A sum of squares for an Ising–XXZ model on a sawtooth ring of four triangles

Each site has a spin ½ with Pauli matrices X, Y, Z, and a string is a product of these. Enclose the lowest eigenvalue E₀ of
  H = Z₁Z₂ + Z₁Z₃ + Z₁Z₇ + Z₁Z₈ + Z₂Z₃ + Z₃Z₄ + Z₃Z₅ + Z₄Z₅ + Z₅Z₆ + Z₅Z₇ + Z₆Z₇ + Z₇Z₈ + X₃X₅ + Y₃Y₅ + X₁X₇ + Y₁Y₇

Bounds are rounded outwards (lower ones down, upper ones up). Unless stated otherwise, percentages come from the rounded numbers as printed.

Giving each term its own lowest eigenvalue, E₀ ≥ −16. The aim is to write the energy as a constant plus squares A†A, whose means cannot be negative. H is unchanged by the site permutations (1 3)(4 8)(5 7) and (1 7)(2 6)(3 5). Average the ground state over the group that these generate, and write ≃ between operators that then have equal means. Then H ≃ 4Z₁Z₂ + 2Z₁Z₃ + 2Z₁Z₇ + 4Z₁Z₈ + 2X₁X₇ + 2Y₁Y₇. In A†A, two strings with real coefficients leave a cross term only if they commute, and a relative factor i reverses that. Take
  A₁ = 13 + Z₅Z₆ + 5Z₅Z₇ + 7Z₆Z₇ + 5X₁X₇ + 5Y₁Y₇ + iY₃X₅Z₆ − iX₃Y₅Z₆
    A₁†A₁ = 296 + 96Z₅Z₆ + 144Z₅Z₇ + 192Z₆Z₇ + 130X₁X₇ + 130Y₁Y₇ + 10X₁Z₅Z₆X₇ + 10Y₁Z₅Z₆Y₇ − 2Y₃Y₅ − 2X₃X₅ − 10Y₃Y₅Z₆Z₇ − 10X₃X₅Z₆Z₇ − 50Z₁Z₇ − 2Z₃Z₅ ≃ 296 + 288Z₁Z₂ + 144Z₁Z₃ + 128X₁X₇ + 128Y₁Y₇ − 52Z₁Z₇
  A₂ = 3 + 3Z₁Z₇ + 2Z₁Z₈ + 2Z₇Z₈
    A₂² = 26 + 26Z₁Z₇ + 24Z₁Z₈ + 24Z₇Z₈ ≃ 26 + 26Z₁Z₇ + 48Z₁Z₈
Let W = A₁†A₁ + 6A₂², and compare it with the energy term by term:
operator | coefficient in W | in 72H
Z₁Z₂ | 288 | 288
Z₁Z₃ | 144 | 144
Z₁Z₇ | −52 + 6·26 = 104 | 144
Z₁Z₈ | 6·48 = 288 | 288
X₁X₇ | 128 | 144
Y₁Y₇ | 128 | 144
1 | 296 + 6·26 = 452 | 0
So 72H ≃ W − 452 + 40Z₁Z₇ + 16X₁X₇ + 16Y₁Y₇. As ⟨W⟩ ≥ 0 and no string's mean exceeds 1 in size, E₀ ≥ (−452 − 40 − 16 − 16)/72 = −131/18 ≥ −7.2778.

For an upper bound, take these blocks side by side (unnormalized, with Z = 1 on ↑):
  3|↑↑↓⟩ − 2|↓↑↑⟩ on sites 1, 6 and 7, with ⟨Z₁⟩ = 5/13, ⟨Z₆⟩ = 1, ⟨Z₇⟩ = ⟨Z₆Z₇⟩ = −5/13, ⟨X₁X₇⟩ = ⟨Y₁Y₇⟩ = −12/13, ⟨Z₁Z₇⟩ = −1
  2|↓↑↓⟩ − |↓↓↑⟩ on sites 2, 3 and 5, with ⟨Z₂⟩ = ⟨Z₃Z₅⟩ = −1, ⟨Z₃⟩ = 3/5, ⟨Z₅⟩ = ⟨Z₂Z₃⟩ = −3/5, ⟨X₃X₅⟩ = ⟨Y₃Y₅⟩ = −4/5
  |↑⟩ on site 4, with ⟨Z₄⟩ = 1
  |↑⟩ on site 8, with ⟨Z₈⟩ = 1
A term's mean is the product of its parts' means in the blocks. This gives ⟨H⟩ = (5/13)·(−1) + (5/13)·(3/5) − 1 + 5/13 − 3/5 + 3/5 − 1 − 3/5 − 3/5 + (−3/5)·(−5/13) − 5/13 − 5/13 − 4/5 − 4/5 − 12/13 − 12/13 = −452/65 ≤ −6.9538.

Hence −7.2778 ≤ E₀ ≤ −6.9538, a gap of 4.7% of the trial energy's depth below the spectrum's mean (at 0). Numerically (uncertified) E₀ ≈ −7.2078, so the upper bound has 78% of the slack. Of the unrounded lower bound's slack in the ground state, in shares rounded to add up, the squares in turn hold 18%, 0%, and the leftover terms 82%.